Lattice gas on a chain with the infinite-range repulsion 256(3/4)ʳ, altered at short range

Each site of an infinite chain holds at most one classical particle, and every pair at distance r costs V(r) = 256(3/4)ʳ, except that V(1) = 108 and V(4) = 108. Bound the least energy per site, E₀, over all configurations of density θ = 3/8, 3/7, 3/5 or 3/4.

Bounds, including those on the terms of a sum, are rounded outwards (lower ones down, upper ones up). Gaps come from the printed bounds.

Number the particles along the chain. The distance from one to its k-th successor is an integer with mean k/θ. If a potential U is convex, Jensen's inequality says that it costs least when that distance takes only the two nearest integers. Summing over k gives Hubbard's lower bound.

Here V = 108, 144, 108, 108, 243/4, 729/16, … is not convex, as its second difference is −72 at r = 2 and −189/4 at r = 4. The greatest convex U below V differs from it in U(2) = 95.5125, U(3) = 3321/40, U(4) = 70.5375 and U(5) = 1161/20.

Another bound treats distances below R exactly, by a linear program over the frequencies of R-site windows. The positive tail can be dropped, or kept as a convex potential by extending it linearly inwards. For R = 5 the extension is 243/2, 1701/16, 729/8 and 1215/16 at r = 1, 2, 3 and 4, which leaves −27/2, 603/16, 135/8 and 513/16 for the windows. Hubbard's bound on the convex part is then added to theirs.

At θ = 3/8, k = 1 to 3 cost at least (U(2) + 2U(3))/3 = 87.1875, (2U(5) + U(6))/3 = 53.8875 and U(8) ≥ 25.6289 per particle. Each further 3 in k adds 8 to the distances, and all those terms add at least 22.3965. The sum, times θ, gives E₀ ≥ 70.912. The most even pattern, 10100100 repeated, has E ≤ 83.893. Domains that repeat 110000 on 3/16 and 1110000110000 on 13/16 of the chain do better, with E ≤ 76.469. So Hubbard's bound leaves a gap of 7.3% of that energy. The table gives the lower bounds from windows, with their gaps.

R | tail dropped | tail kept
5 | 32.625 (57%) | 74.365 (2.8%)
6 | 42.117 (45%) | 74.365 (2.8%)
8 | 59.238 (23%) | 74.965 (2.0%)
10 | 67.424 (12%) | 75.879 (0.77%)

So 75.879 ≤ E₀ ≤ 76.469.

At θ = 3/7, k = 1 to 3 cost at least (2U(2) + U(3))/3 = 91.35, (U(4) + 2U(5))/3 ≥ 62.21 and U(7) ≥ 34.17 per particle. Each further 3 in k adds 7 to the distances, and all those terms add at least 35.99. The sum, times θ, gives E₀ ≥ 95.88. The most even pattern, 1010100 repeated, has E ≤ 119.43. Repeating 1110000 does better, with E ≤ 104.99. So Hubbard's bound leaves a gap of 8.7%.

R | tail dropped | tail kept
5 | 51.42 (51%) | 103.19 (1.7%)
6 | 60.10 (43%) | 103.19 (1.7%)
8 | 85.01 (19%) | 103.19 (1.7%)
10 | 95.26 (9.3%) | 104.16 (0.79%)

So 104.16 ≤ E₀ ≤ 104.99.

At θ = 3/5, k = 1 to 3 cost at least (U(1) + 2U(2))/3 = 99.675, (2U(3) + U(4))/3 ≥ 78.862 and U(5) = 58.05 per particle. Each further 3 in k adds 5 to the distances, and all those terms add at least 99.486. The sum, times θ, gives E₀ ≥ 201.64. The most even pattern, 11010 repeated, has E ≤ 240.15. Domains that repeat 1111000 on 7/20 and 1111001111000 on 13/20 of the chain do better, with E ≤ 231.77. So Hubbard's bound leaves a gap of 13%.

R | tail dropped | tail kept
5 | 135.00 (42%) | 229.62 (0.93%)
6 | 156.26 (33%) | 229.62 (0.93%)
8 | 192.96 (17%) | 229.94 (0.79%)
10 | 211.04 (8.9%) | 231.02 (0.32%)

So 231.02 ≤ E₀ ≤ 231.77.

At θ = 3/4, k = 1 to 3 cost at least (2U(1) + U(2))/3 ≥ 103.837, (U(2) + 2U(3))/3 ≥ 87.187 and U(4) ≥ 70.537 per particle. Each further 3 in k adds 4 to the distances, and all those terms add at least 172.697. The sum, times θ, gives E₀ ≥ 325.69. The most even pattern, 1110 repeated, has E ≤ 391.88. Repeating 11111100 does better, with E ≤ 383.54. So Hubbard's bound leaves a gap of 15%.

R | tail dropped | tail kept
5 | 240.75 (37%) | 382.16 (0.36%)
6 | 275.17 (28%) | 382.50 (0.27%)
8 | 322.01 (16%) | 382.64 (0.23%)
10 | 350.50 (8.6%) | 382.79 (0.20%)

So 382.79 ≤ E₀ ≤ 383.54.

The linear programs took 0.7 s.